LiHe₃⁸⁺ as a chain of two pairs, lowest π state: a lower bound from the local energy, built term by term

An electron moves around these fixed nuclei, with positions (x, y, z) in bohr:
  1: charge 3 at (0, 0, −3.07)
  2: charge 2 at (0, 0, −0.27)
  3: charge 2 at (0, 0, 3.93)
  4: charge 2 at (0, 0, 6.73)
E is the lowest level that is odd in x. In atomic units, without the constant repulsion between the nuclei, H = −∇²/2 + V, where V is the sum over the nuclei of −(charge)/(distance from the nucleus). The lowest such state is χ = x times a positive function, as it has no nodes beyond those that its symmetry forces. Since ∇²χ = 0, ∇²(χf) = χΔf, where Δf = ∇²f + 2∇χ·∇f/χ.
A variational calculation with many Gaussians gives E ≈ −2.357 (computed). The task is to prove a lower bound without a basis set.

Terms that are alike share a coefficient, and are written as sums:
  Σ is over all the nuclei
  Σ_A is over nucleus 1
  Σ_B is over nucleus 2
  Σ_C is over nucleus 3
  Σ_D is over nucleus 4
  Σ_K is over the pair (1, 2), 2.8 apart
  Σ_L is over the pair (3, 4), 2.8 apart
  Σ_M is over the pair (2, 3), 4.2 apart
Inside a sum, a is the electron's distance from the first nucleus and b from the second. So |∇a| = 1 and Δa = 4/a, and c = ∇a·∇b is the cosine of the angle between the directions to the two nuclei. Also r² = x² + y² + z².

The local energy of φ = χ exp(−S) is
  W = Hφ/φ = V + ΔS/2 − |∇S|²/2.
For any state ψ of this symmetry, integration by parts gives ⟨ψ|H − W|ψ⟩ = ∫|∇ψ − ψ∇φ/φ|²/2 ≥ 0, so E ≥ inf W (Barta's inequality). Here S must be finite inside the region. It may have cusps, but no kink across a surface, which would add a delta function to W. W is concave in the coefficients of S, so optimizing them is a convex problem with one constraint for each configuration, and only a few constraints are active. Adding a multiple of f to S changes W at the rate Δf/2 − ∇S·∇f. It can raise the best bound by at most its coefficient times the sum of these rates, weighted by the active constraints' Lagrange multipliers. Limits are for ε → 0⁺. Where W diverges, the constraint is that its leading coefficient is not negative, and the rates are those of that coefficient. The rates use the printed coefficients. Multipliers and optimized values are only computed. The multipliers add up to 1, apart from those where W diverges, and negligible ones are left out. “Proved” means that W ≥ the bound was verified for all configurations by interval arithmetic on boxes, with 1/r as a coordinate far away, and with each pole bounded through its coefficient. Proved bounds are rounded down, and the gaps and their percentages come from the bounds and E as printed.

Start with S = α Σ_A(a) + β Σ_B(a) + γ Σ_C(a) + δ Σ_D(a), a product of orbitals on all the nuclei. W's poles at the nuclei must not be negative, so α ≥ 3/2, β ≥ 1, γ ≥ 1 and δ ≥ 1. But far away all the ∇a are parallel, so |∇S|² tends to at least 81/4, and the best bound is only −81/8. S needs each cusp only near its own nucleus.

Each new term comes from a scan of simple ones, with additive constants sized from the variational calculation. Every candidate in turn is added, with all the coefficients roughly optimized, and one is picked by how close its bound comes to the computed E, with a penalty for a long formula. The other candidates shown are sampled afterwards, favouring those that gain, but leaving out any that beat it or nearly tie. Pairs of the candidates shown are tried too, though some may be skipped. A pair is kept only if it looks clearly better than those tried that include the term picked and have no tiny coefficient. The search also tries dropping a term that it added earlier, or changing any additive constant in it. These tries are reported only when they are adopted.

Round 1. About 300 candidates are tried for a term ηf, including these:
  f = Σ_K(1/(2 + ab)), Δf = Σ_K(−4a/(b(2 + ab)²) − 4b/(a(2 + ab)²) − 2c/(2 + ab)² + 2a²/(2 + ab)³ + 2b²/(2 + ab)³ + 4abc/(2 + ab)³).
  f = ln(Σ(exp(−0.8a))), for which, with m for the sum, ∇m = Σ((−0.8 exp(−0.8a))∇a), Δm = Σ((0.64 − 3.2/a) exp(−0.8a)) and Δf = Δm/m − |∇m|²/m².
  f = Σ_M(b/(0.5 + a)), Δf = Σ_M(4/(b(0.5 + a)) − 4b/(a(0.5 + a)²) − 2c/(0.5 + a)² + 2b/(0.5 + a)³).
  f = Σ_D(a²/(5 + a)), Δf = Σ_D(10/(5 + a) − 8a/(5 + a)² + 2a²/(5 + a)³).
  f = Σ_L(ln(2 + ab)), Δf = Σ_L(4a/(b(2 + ab)) + 4b/(a(2 + ab)) + 2c/(2 + ab) − a²/(2 + ab)² − b²/(2 + ab)² − 2abc/(2 + ab)²).
  f = Σ_L(ln(0.5 + ab)), Δf = Σ_L(4a/(b(0.5 + ab)) + 4b/(a(0.5 + ab)) + 2c/(0.5 + ab) − a²/(0.5 + ab)² − b²/(0.5 + ab)² − 2abc/(0.5 + ab)²).
With all the coefficients optimized again:
  f | best η | bound
  Σ_K(1/(2 + ab)) | −8.6 | −4.74
  ln(Σ(exp(−0.8a))) | −1.5 | −2.41
  Σ_M(b/(0.5 + a)) | −0.97 | −4.01
  Σ_D(a²/(5 + a)) | no gain (meaning under about 1% of what is left to gain)
  Σ_L(ln(2 + ab)) | 4.3 | −5.38
  Σ_L(ln(0.5 + ab)) | 1.9 | −4.77
Keep ln(Σ(exp(−0.8a))), so that S = α Σ_A(a) + β Σ_B(a) + γ Σ_C(a) + δ Σ_D(a) + η ln(Σ(exp(−0.8a))).
With η = −1.47, δ = 0.06, γ = 0.1, β = −0.014 and α = 0.52, E ≥ −2.414 is proved, which leaves a gap of 0.057 to the computed E.
At the optimum, the active constraints are:
  (1) (1.3, 0, −2.7), 1.4 from nucleus 1: multiplier 0.9
  (2) (0, 0, −4), 0.93 from nucleus 1: multiplier 0.05
  (3) (0, 0, 0.3), 0.57 from nucleus 2: multiplier 0.03
  (4) (0, 0, 4.7), 0.77 from nucleus 3: multiplier 0.02

Round 2. About 290 candidates are tried for a term ζf, including these:
  f = ln(30 Σ_A(exp(−2a)) + Σ_B(exp(−2a)) + Σ_C(exp(−2a)) + Σ_D(exp(−2a))).
  f = 1/Σ(1/(1 + a)), for which, with m for the sum, ∇m = Σ((−1/(1 + a)²)∇a), Δm = Σ(2/(1 + a)³ − 4/(a(1 + a)²)) and Δf = 2|∇m|²/m³ − Δm/m².
  f = 1/Σ(a), for which, with m for the sum, ∇m = Σ((1)∇a), Δm = Σ(4/a) and Δf = 2|∇m|²/m³ − Δm/m².
  f = ln(Σ_A(exp(−1.2a)) + Σ_B(exp(−1.2a)) + Σ_C(exp(−1.2a)) + 30 Σ_D(exp(−1.2a))).
  f = Σ_M(ln(5 + ab)), Δf = Σ_M(4a/(b(5 + ab)) + 4b/(a(5 + ab)) + 2c/(5 + ab) − a²/(5 + ab)² − b²/(5 + ab)² − 2abc/(5 + ab)²).
  f = Σ_K((a − b)⁴), Δf = Σ_K(16(a − b)³/a − 16(a − b)³/b + 24(1 − c)(a − b)²).
  f = ln(10 Σ_A(exp(−0.8a)) + Σ_B(exp(−0.8a)) + Σ_C(exp(−0.8a)) + Σ_D(exp(−0.8a))).
With all the coefficients optimized again:
  f | rates at (1), (2), (3), (4) | weighted sum | best ζ | bound
  ln(30 Σ_A(exp(−2a)) + Σ_B(exp(−2a)) + Σ_C(exp(−2a)) + Σ_D(exp(−2a))) | −0.078, −0.62, −3.7, −2.5 | −0.26 | −0.093 | −2.392
  1/Σ(1/(1 + a)) | −0.050, −0.045, 0.54, 0.36 | −0.024 | −0.31 | −2.408
  1/Σ(a) | 0.0012, 0.0091, −0.025, −0.0073 | 0.00064 | 11 | −2.409
  ln(Σ_A(exp(−1.2a)) + Σ_B(exp(−1.2a)) + Σ_C(exp(−1.2a)) + 30 Σ_D(exp(−1.2a))) | 0.11, −0.30, −2.3, −2.1 | −0.027 | −0.068 | −2.411
  Σ_M(ln(5 + ab)) | −0.043, −0.50, 1.0, 0.68 | −0.020 | no gain
  Σ_K((a − b)⁴) | 18, −140, −260, −13 | 1.1 | no gain
  ln(10 Σ_A(exp(−0.8a)) + Σ_B(exp(−0.8a)) + Σ_C(exp(−0.8a)) + Σ_D(exp(−0.8a))) | −0.016, −0.23, −0.52, −0.98 | −0.061 | −0.82 | −2.386
Keep ln(10 Σ_A(exp(−0.8a)) + Σ_B(exp(−0.8a)) + Σ_C(exp(−0.8a)) + Σ_D(exp(−0.8a))), so that S = α Σ_A(a) + β Σ_B(a) + γ Σ_C(a) + δ Σ_D(a) + η ln(Σ(exp(−0.8a))) + ζ ln(10 Σ_A(exp(−0.8a)) + Σ_B(exp(−0.8a)) + Σ_C(exp(−0.8a)) + Σ_D(exp(−0.8a))).
With ζ = −0.8, η = −1.05, δ = −0.3, γ = 0.47, β = −0.01 and α = 0.165, E ≥ −2.387 is proved, which leaves a gap of 0.030.
At the optimum, the active constraints are:
  (1) (1.43, 0, −2.34), 1.6 from nucleus 1: multiplier 0.68
  (2) (1.26, 0, −0.39), 1.3 from nucleus 2: multiplier 0.18
  (3) (0, 0, −3.83), 0.76 from nucleus 1: multiplier 0.13
  (4) (1.4, 0, 4.9), 1.7 from nucleus 3: multiplier 0.01

Round 3. About 290 candidates are tried for a term κf, including these:
  f = Σ_M(ln(2 + (a − b)²)), Δf = Σ_M(8(a − b)/(a(2 + (a − b)²)) − 8(a − b)/(b(2 + (a − b)²)) + 4(1 − c)/(2 + (a − b)²) + 8(a − b)²(c − 1)/(2 + (a − b)²)²).
  f = Σ_A(ln(0.5 + a²)), Δf = Σ_A(10/(0.5 + a²) − 4a²/(0.5 + a²)²).
  f = Σ_B(ln(0.5 + a²)), Δf = Σ_B(10/(0.5 + a²) − 4a²/(0.5 + a²)²).
  f = Σ_A(ln(5 + a)), Δf = Σ_A(4/(a(5 + a)) − 1/(5 + a)²).
  f = Σ_A(a²/(5 + a)), Δf = Σ_A(10/(5 + a) − 8a/(5 + a)² + 2a²/(5 + a)³).
  f = 1/Σ(1/(1 + a)).
  f = 1/Σ(a).
With all the coefficients optimized again:
  f | rates at (1), (2), (3), (4) | weighted sum | best κ | bound
  Σ_M(ln(2 + (a − b)²)) | 0.0088, −0.024, −0.13, −0.21 | −0.017 | −0.13 | −2.3844
  Σ_A(ln(0.5 + a²)) | −0.32, −0.23, 1.1, −0.20 | −0.12 | −0.14 | −2.3779
  Σ_B(ln(0.5 + a²)) | −0.014, 0.24, −0.74, −0.30 | −0.066 | −0.30 | −2.3781
  Σ_A(ln(5 + a)) | −0.026, −0.034, 0.13, −0.061 | −0.0075 | −1.6 | −2.3772
  Σ_A(a²/(5 + a)) | 0.045, −0.078, 0.33, −0.64 | 0.053 | 0.28 | −2.3760
  1/Σ(1/(1 + a)) | −0.052, 0.034, 0.14, −0.064 | −0.012 | −0.11 | −2.3856
  1/Σ(a) | 0.000056, −0.0034, 0.0084, 0.0049 | 0.00057 | 19 | −2.3785
Keep Σ_A(a²/(5 + a)), so that S = α Σ_A(a) + β Σ_B(a) + γ Σ_C(a) + δ Σ_D(a) + η ln(Σ(exp(−0.8a))) + ζ ln(10 Σ_A(exp(−0.8a)) + Σ_B(exp(−0.8a)) + Σ_C(exp(−0.8a)) + Σ_D(exp(−0.8a))) + κ Σ_A(a²/(5 + a)).
With κ = 0.28, ζ = −0.7, η = −1.19, δ = 0.08, γ = 0.15, β = −0.085 and α = 0.09, E ≥ −2.3765 is proved, which leaves a gap of 0.020.
At the optimum, the active constraints are:
  (1) (1.62, 0, −2.24), 1.8 from nucleus 1: multiplier 0.807
  (2) (0.9, 0, −0.4), 0.91 from nucleus 2: multiplier 0.1
  (3) (0, 0, −4), 0.93 from nucleus 1: multiplier 0.09
  (4) (0, 0, −3.21), 0.14 from nucleus 1: multiplier 0.003
  (5) (ε, 0, −3.07), on nucleus 1: εW → 2α − 1.44η − 1.58ζ − 3 (to three digits), multiplier 0.065

Round 4. About 280 candidates are tried for a term νf, including these:
  f = Σ_M(1/(5 + ab)), Δf = Σ_M(−4a/(b(5 + ab)²) − 4b/(a(5 + ab)²) − 2c/(5 + ab)² + 2a²/(5 + ab)³ + 2b²/(5 + ab)³ + 4abc/(5 + ab)³).
  f = Σ_K(ln(5 + ab)), Δf = Σ_K(4a/(b(5 + ab)) + 4b/(a(5 + ab)) + 2c/(5 + ab) − a²/(5 + ab)² − b²/(5 + ab)² − 2abc/(5 + ab)²).
  f = Σ_K((a − b)⁴).
  f = Σ_M(b/(5 + a)), Δf = Σ_M(4/(b(5 + a)) − 4b/(a(5 + a)²) − 2c/(5 + a)² + 2b/(5 + a)³).
  f = Σ_M((a − b)²), Δf = Σ_M(20 − 8a/b − 8b/a − 4c).
Two more from the sample are left out, because their weighted sums of rates are unreliable.
With all the coefficients optimized again:
  f | rates at (1), (2), (3), (4), (5) | weighted sum | best ν | bound
  Σ_M(1/(5 + ab)) | 0.0055, −0.041, 0.016, 0.022, 0 | 0.0018 | 0.30 | −2.3756
  Σ_K(ln(5 + ab)) | −0.11, 0.36, −0.033, 6.8, 1.1 | 0.036 | 0.15 | −2.3700
  Σ_K((a − b)⁴) | 5.4, 4.9, −140, −1200, −180 | −23 | −0.00045 | −2.3713
  Σ_M(b/(5 + a)) | 0.013, −0.037, −0.047, −0.066, 0 | 0.0024 | 0.67 | −2.3750
  Σ_M((a − b)²) | 1.0, −2.7, −2.4, −3.4, 0 | 0.31 | 0.012 | −2.3734
Keep Σ_K(ln(5 + ab)), so that S = α Σ_A(a) + β Σ_B(a) + γ Σ_C(a) + δ Σ_D(a) + η ln(Σ(exp(−0.8a))) + ζ ln(10 Σ_A(exp(−0.8a)) + Σ_B(exp(−0.8a)) + Σ_C(exp(−0.8a)) + Σ_D(exp(−0.8a))) + κ Σ_A(a²/(5 + a)) + ν Σ_K(ln(5 + ab)).
With ν = 0.15, κ = 0.3, ζ = −0.65, η = −1.12, δ = −0.09, γ = 0.317, β = −0.093 and α = 0.097, E ≥ −2.3707 is proved, which leaves a gap of 0.014.
At the optimum, the active constraints with the largest multipliers are:
  (1) (1.7, 0, −2.3), 1.9 from nucleus 1: multiplier 0.512
  (2) (0, 0, −3.92), 0.85 from nucleus 1: multiplier 0.14
  (3) (1.2, 0, −0.3), 1.2 from nucleus 2: multiplier 0.14
  (4) (0, 0, −2.1), 0.97 from nucleus 1: multiplier 0.12

Round 5. About 280 candidates are tried for a term τf, including these:
  f = Σ_M((a − b)²).
  f = Σ_L(ln(a² + b²)), Δf = Σ_L(20/(a² + b²) − 4a²/(a² + b²)² − 4b²/(a² + b²)² − 8abc/(a² + b²)²).
  f = ln(0.5 Σ_A(exp(−1.2a)) + Σ_B(exp(−1.2a)) + Σ_C(exp(−1.2a)) + Σ_D(exp(−1.2a))).
  f = ln(Σ(a)), for which, with m for the sum, ∇m = Σ((1)∇a), Δm = Σ(4/a) and Δf = Δm/m − |∇m|²/m².
  f = Σ_K(1/(a² + b²)), Δf = Σ_K(−20/(a² + b²)² + 8a²/(a² + b²)³ + 8b²/(a² + b²)³ + 16abc/(a² + b²)³).
  f = Σ_K((a − b)⁴).
With all the coefficients optimized again:
  f | best τ | bound
  Σ_M((a − b)²) | no gain
  Σ_L(ln(a² + b²)) | no gain
  ln(0.5 Σ_A(exp(−1.2a)) + Σ_B(exp(−1.2a)) + Σ_C(exp(−1.2a)) + Σ_D(exp(−1.2a))) | 0.22 | −2.3662
  ln(Σ(a)) | no gain
  Σ_K(1/(a² + b²)) | −0.082 | −2.3692
  Σ_K((a − b)⁴) | −0.00022 | −2.3672
Keep ln(0.5 Σ_A(exp(−1.2a)) + Σ_B(exp(−1.2a)) + Σ_C(exp(−1.2a)) + Σ_D(exp(−1.2a))), so that S = α Σ_A(a) + β Σ_B(a) + γ Σ_C(a) + δ Σ_D(a) + η ln(Σ(exp(−0.8a))) + ζ ln(10 Σ_A(exp(−0.8a)) + Σ_B(exp(−0.8a)) + Σ_C(exp(−0.8a)) + Σ_D(exp(−0.8a))) + κ Σ_A(a²/(5 + a)) + ν Σ_K(ln(5 + ab)) + τ ln(0.5 Σ_A(exp(−1.2a)) + Σ_B(exp(−1.2a)) + Σ_C(exp(−1.2a)) + Σ_D(exp(−1.2a))).
With τ = 0.22, ν = 0.16, κ = 0.32, ζ = −0.35, η = −1.696, δ = 0.03, γ = 0.183, β = −0.11 and α = 0.1594, E ≥ −2.3665 is proved, which leaves a gap of 0.0095.

In all, S = 0.1594 Σ_A(a) − 0.11 Σ_B(a) + 0.183 Σ_C(a) + 0.03 Σ_D(a) − 1.696 ln(Σ(exp(−0.8a))) − 0.35 ln(10 Σ_A(exp(−0.8a)) + Σ_B(exp(−0.8a)) + Σ_C(exp(−0.8a)) + Σ_D(exp(−0.8a))) + 0.32 Σ_A(a²/(5 + a)) + 0.16 Σ_K(ln(5 + ab)) + 0.22 ln(0.5 Σ_A(exp(−1.2a)) + Σ_B(exp(−1.2a)) + Σ_C(exp(−1.2a)) + Σ_D(exp(−1.2a)))
gives E ≥ −2.3665. The gap is 0.40% of the binding energy, −E.